Band minimum with Raman-type spin–orbit coupling, in a rectangular lattice with plane group pm

A spin-½ particle in the infinite plane has H = p² + 0.6 p₁σy + 0.05 σz + V, where p₁ and p₂ are the components of −i∇ along ∇x and across it (on the side of ∇y), and

V = 0.1 C₁ − 0.1 C₂ + 0.1 C₃
C₁ = cos y
C₂ = sin y
C₃ = cos x sin y

The coordinates are the phases bᵢ·r of the cell's reciprocal basis, so ∇² = ∂x² + 0.5∂y², with energies in units of ħ²b₁²/2m. Reciprocal vectors G = (h, j) have integer entries, and |G|² = h² + 0.5j². Bound its least energy E₁ over all Bloch vectors. Γ is the point k = 0.

Bounds are rounded outwards (lower ones down, upper ones up), and squared distances are rounded up. Percentages come from the printed numbers.

Term by term V ≥ −(0.1×1 + 0.1×1 + 0.1×1) = −0.3, and subdividing the cell proves V ≥ v = −0.224. First bound E₀, the least energy of p² + V, whose eigenfunction is positive and so fully symmetric.

function | t = p² | mean square
f₁ = 1 | 0 | 1
f₂ = cos y | 0.5 | 1/2
f₃ = sin y | 0.5 | 1/2
f₄ = cos x sin y | 1.5 | 1/4
f₅ = cos 2y | 2 | 1/2
f₆ = sin 2y | 2 | 1/2
f₇ = cos x sin 2y | 3 | 1/4

C₁f₁ = f₂
C₂f₁ = f₃
C₃f₁ = f₄
Vf₁ = 0.1 f₂ − 0.1 f₃ + 0.1 f₄
C₁f₂ = (1/2) f₁ + (1/2) f₅
C₂f₂ = (1/2) f₆
C₃f₂ = (1/2) f₇
Vf₂ = 0.05 f₁ + 0.05 f₅ − 0.05 f₆ + 0.05 f₇

Orthogonal to f₁ and f₂, p² + V ≥ t + v ≥ 0.5 − 0.224 = 0.276. So E = −0.028 is a lower bound if the Schur complement of p² + V − E on f₁ and f₂ is nonnegative. Each other function lowers that by at most the product of its couplings over t + v − E, which leaves [[a, b], [b, c]], with
a = 0.028 − 0.005/0.304 − 0.0025/1.304 ≥ 0.0096
c = 0.264 − 0.0025/1.804 − 0.000625/2.804 ≥ 0.2623
b = 0.05
As a > 0 and ac ≥ b², E₀ ≥ −0.028. From above, f₁ + u f₂ has energy (0.1 u + 0.25 u²)/(1 + 0.5 u²), and u = −0.2 gives E₀ ≤ −0.009. More functions give −0.02104 ≤ E₀ ≤ −0.02103.

Without V the least energy is min [p² − √(0.36 p² + 0.0025)] = −349/3600, so E₁ ≥ −0.3210. Multiplying the minimizing spinor plane wave by that eigenfunction gives E₁ ≤ E₀ − 349/3600 ≤ −0.1179. Completing squares, H = (p₁ + 0.3σy)² + p₂² − 0.09 + 0.05σz + V. A gauge field, even a matrix one, can't bring the kinetic energy below that of the spinor's modulus, so this diamagnetic inequality gives E₁ ≥ E₀ − 0.09 − 0.05 ≥ −0.1611. Or give a share s of p² to the spin terms and the rest to V, and add the two parts' least energies. These rows include the best of s = 0.1, 0.2, …, 0.9:

s | spin part ≥ | lattice part ≥ | E₁ ≥
0.5 | −0.1835 | −0.0392 | −0.2227
0.7 | −0.1335 | −0.0577 | −0.1912
0.9 | −0.1063 | −0.1040 | −0.2103

V's symmetries, with the spin turned to match and time reversed for each reflection, leave 1/2 of the zone, a quadrilateral with corners X = (1/2, 0), X′ = (−1/2, 0), S = (1/2, 1/2) and S′ = (−1/2, 1/2). Keep 86 spinor waves, and use H ≥ p² − 0.6 |p| − 0.274 on the rest, with |p| ≥ |G| − max |k|, in a Schur complement at energy 0.4, to get a lower matrix. Cut the domain into cells, and let μ be the lower matrix's least eigenvalue at k, which is at most the lowest band there. For any point c, μ − |k − c|² is concave in k, so its least value at the corners bounds the whole cell. With rounded entries, eight triangles give E₁ ≥ −0.1390:

corners | μ there | c | squared distance to c | least difference
(0, 0), X′, (−1/4, 1/8) | −0.0714, −0.0769, −0.1101 | (−0.26, 0) | 0.0676, 0.0576, 0.0080 | −0.1390
(0, 0), (−1/4, 1/8), (0, 1/4) | −0.0714, −0.1101, −0.0458 | (−0.19, 0.1) | 0.0411, 0.0040, 0.0474 | −0.1141
(0, 1/4), X′, S′ | −0.0458, −0.0769, −0.0100 | (−0.28, 0.12) | 0.0869, 0.0556, 0.1206 | −0.1327
(0, 1/4), (0, 1/2), S′ | −0.0458, −0.0029, −0.0100 | (−0.22, 0.36) | 0.0545, 0.0582, 0.0882 | −0.1003
(0, 1/4), S, (0, 1/2) | −0.0458, −0.0100, −0.0029 | (0.22, 0.36) | 0.0545, 0.0882, 0.0582 | −0.1003
(1/4, 1/8), (0, 0), (0, 1/4) | −0.1101, −0.0714, −0.0458 | (0.19, 0.1) | 0.0040, 0.0411, 0.0474 | −0.1141
X, (0, 0), (1/4, 1/8) | −0.0769, −0.0714, −0.1101 | (0.26, 0) | 0.0576, 0.0676, 0.0080 | −0.1390
X, S, (0, 1/4) | −0.0769, −0.0100, −0.0458 | (0.28, 0.12) | 0.0556, 0.1206, 0.0869 | −0.1327

Ritz's value at about (0.288, 0), found by the bisection below, gives E₁ ≤ −0.118022. The slack is the distance to the best upper bound, as a share of E₀ − E₁ ≈ 0.0970. Now bisect the worst cell repeatedly, each half keeping its parent's bound if that is better. Here the corner values and distances aren't rounded.

method | E₁ ≥ | slack | time
diamagnetic | −0.1611 | 44% | –
sharing, s = 0.7 | −0.1912 | 75% | –
two triangles | −0.3337 | 222% | 9 ms
eight triangles | −0.1367 | 19% | 52 ms
30 triangles | −0.118028 | 0.0062% | 0.2 s
120 triangles | −0.118023 | 0.0010% | 0.8 s

So −0.118023 ≤ E₁ ≤ −0.118022. At Γ the band is at least −0.0714, so the minimum isn't there. The spin terms gain between 1.00 and 1.01 times what they do without V. At other couplings:

spin–orbit terms times | E₀ − E₁ | without V | a near-best k
0.5 | [0.0500, 0.0501] | 0.0500 | (0, 0)
1 | [0.0969, 0.0970] | 0.0969 | (0.29, 0)
1.5 | [0.2056, 0.2057] | 0.2056 | (−0.45, 0)